Building a superpotential for a sum of two powers in four dimensions, one function at a time

In the continuum in four dimensions, H = −∇² + V(r) (ħ = 1, mass ½), with V(r) = r + 4√r. Bound the lowest level E with ℓ = 0 and with ℓ = 2 by factorizing H. Errors are relative to the kinetic energy.

Bounds are rounded outwards (lower ones down, upper ones up). Errors come from the printed numbers, unless stated otherwise.

For ℓ = 0 and any φ(r), let A = d/dr − 3/(2r) + φ. On reduced radial functions H = A†A + L, where L = V + φ′ + 3φ/r − φ², so E ≥ inf L (Barta), as A†A ≥ 0. If the solution of Au = 0 has a finite norm and energy, it gives the upper bound ⟨L⟩. Maximizing inf L is a convex problem. Of 33 candidate terms, each step adds the one that does best and can be rounded and proved in interval arithmetic, with near ties going to the shorter formula. A few of the others, picked by rank, are compared with it, using unrounded and uncertified optima. The tables give each step's bounds, L at a few radii, and the time to round and prove the lower bound. Errors are measured from the middle of the node count's interval.

1. Alone, √(0.5 + r) leaves an error of 17%. Using r e^(−0.5r) instead would make it 1.1 times as large, and using √r instead would make it 1.1 times as large. With φ = √(0.5 + r), L = −0.5 + 4√r + 3√(0.5 + r)/r + 0.5/√(0.5 + r) ≥ 7.52, tightest at r ≈ 1.2. Here u = r^(3/2) exp(−2(0.5 + r)^(3/2)/3).
2. Adding r e^(−0.2r) removes 94% of the error. That gain would be 94% as large with r e^(−0.04r²), 8.9% with √r and under 1% with 1/r. With φ = 0.23√(0.5 + r) + 0.985r e^(−0.2r), L = −0.02645 + 4√r + 0.9471r + 0.69√(0.5 + r)/r − 0.4531r√(0.5 + r)e^(−0.2r) + 0.115/√(0.5 + r) + 3.94e^(−0.2r) − 0.197r e^(−0.2r) − 0.970225r²e^(−0.4r) ≥ 7.81, tightest at r ≈ 0.72 and 1.8. Here u = r^(3/2) exp(−23(0.5 + r)^(3/2)/150 + 24.625e^(−0.2r) + 4.925r e^(−0.2r)).
3. Adding 1/(1 + r) removes 58% of the error. That gain would be 119% as large with √(1 + r) (which couldn't be rounded and proved), 39% with a constant and under 1% with 1/r. With φ = 0.9√(0.5 + r) + 0.35r e^(−0.2r) − 0.609/(1 + r), φ′ = 0.45/√(0.5 + r) + 0.07(5 − r)e^(−0.2r) + 0.609/(1 + r)² and L ≥ 7.8212, tightest at r ≈ 0.43 and 1.5.
4. Adding r/√(4 + r²) removes 80% of the error. That gain would be 103% as large with r e^(−0.25r²) (which couldn't be rounded and proved). With φ = 0.99√(0.5 + r) + 0.47r e^(−0.2r) − 0.688/(1 + r) − 0.3754r/√(4 + r²), φ′ = 0.495/√(0.5 + r) + 0.094(5 − r)e^(−0.2r) + 0.688/(1 + r)² − 1.5016/(4 + r²)^(3/2) and L ≥ 7.8278, tightest at r ≈ 0.97 and 2.0.
5. Adding r e^(−0.04r²) removes 41% of the error. That gain would be 43% as large with r/√(25 + r²). With φ = −0.3√(0.5 + r) + 4.15r e^(−0.2r) + 0.262/(1 + r) − 2.406r/√(4 + r²) − 1.04002r e^(−0.04r²), φ′ = −0.15/√(0.5 + r) + 0.83(5 − r)e^(−0.2r) − 0.262/(1 + r)² − 9.624/(4 + r²)^(3/2) + 0.0416008(2r² − 25)e^(−0.04r²) and L ≥ 7.82847, tightest at r ≈ 1.2 and 2.1.

A validated node count gives 7.8294223 < E < 7.8294224, with a kinetic energy near 1.84.
step | lower | error | upper | error | L(0.3) | L(0.82) | L(1.3) | L(1.9) | L(3) | time
1 | 7.52 | 17% | 7.859 | 1.6% | 11.19 | 7.76 | 7.53 | 7.78 | 8.57 | 8 ms
2 | 7.81 | 1.1% | 7.82997 | 0.030% | 8.097 | 7.814 | 7.820 | 7.812 | 8.047 | 30 ms
3 | 7.8212 | 0.45% | 7.82956 | 0.0075% | 7.8287 | 7.8268 | 7.8228 | 7.8264 | 7.949 | 50 ms
4 | 7.8278 | 0.088% | 7.829435 | 0.00069% | 7.8317 | 7.8282 | 7.8285 | 7.8279 | 7.8621 | 0.1 s
5 | 7.82847 | 0.052% | u ∉ L² | – | 7.83703 | 7.82993 | 7.82864 | 7.82872 | 7.83439 | 0.2 s

Refitting without one term multiplies the final unrounded error by 1.0 (√(0.5 + r)), 6.2 (r e^(−0.2r)), 1.0 (1/(1 + r)), 5.0 (r/√(4 + r²)) and 1.7 (r e^(−0.04r²)). At step 5 the dual optimum (uncertified), the lowest-energy distribution that these terms can't rule out, puts probabilities 0.08, 0.62 and 0.30 at r ≈ 0.420, 1.14 and 2.14. Its ⟨r⟩ ≈ 1.38 and ⟨V⟩ ≈ 5.99 compare with the true 1.38 and 5.99.

For ℓ = 2, L = V + φ′ + 7φ/r − φ².

1. Alone, √(0.5 + r) leaves an error of 6.8%. Using √r instead would make it about the same, and using r^(1/4) instead would make it 1.7 times as large. With φ = √(0.5 + r), L = −0.5 + 4√r + 7√(0.5 + r)/r + 0.5/√(0.5 + r) ≥ 10.95, tightest at r ≈ 2.4. Here u = r^(7/2) exp(−2(0.5 + r)^(3/2)/3).
2. Adding r e^(−0.1r) removes 97% of the error. That gain would be 99% as large with r/√(25 + r²). With φ = 0.31√(0.5 + r) + 0.5986r e^(−0.1r), L = −0.04805 + 4√r + 0.9039r + 2.17√(0.5 + r)/r − 0.371132r√(0.5 + r)e^(−0.1r) + 4.7888e^(−0.1r) − 0.05986r e^(−0.1r) + 0.155/√(0.5 + r) − 0.35832196r²e^(−0.2r) ≥ 11.1293, tightest at r ≈ 1.7 and 3.1. Here u = r^(7/2) exp(−31(0.5 + r)^(3/2)/150 + 59.86e^(−0.1r) + 5.986r e^(−0.1r)).
3. Adding r/√(25 + r²) removes 84% of the error. That gain would be 96% as large with √(1 + r). With φ = 0.11√(0.5 + r) + 1.932r e^(−0.1r) − 5.0342r/√(25 + r²), φ′ = 0.055/√(0.5 + r) + 0.1932(10 − r)e^(−0.1r) − 125.855/(25 + r²)^(3/2) and L ≥ 11.13386, tightest at r ≈ 1.3 and 2.7.

A validated node count gives 11.1347472 < E < 11.1347473, with a kinetic energy near 2.70.
step | lower | error | upper | error | L(0.9) | L(1.7) | L(2.3) | L(3) | L(4) | time
1 | 10.95 | 6.8% | 11.153 | 0.68% | 12.92 | 11.16 | 10.96 | 11.06 | 11.45 | 8 ms
2 | 11.1293 | 0.20% | 11.134796 | 0.0018% | 11.268 | 11.1295 | 11.1326 | 11.1296 | 11.1539 | 30 ms
3 | 11.13386 | 0.033% | not found | – | 11.13939 | 11.13418 | 11.13395 | 11.13397 | 11.1467 | 90 ms

At step 3 the dual optimum (uncertified), the lowest-energy distribution that these terms can't rule out, puts probabilities 0.22 and 0.78 at r ≈ 1.32 and 2.64. Its ⟨r⟩ ≈ 2.35 and ⟨V⟩ ≈ 8.43 compare with the true 2.36 and 8.44.

These factorizations alone put the excitation energy between 3.3044 and 3.3064.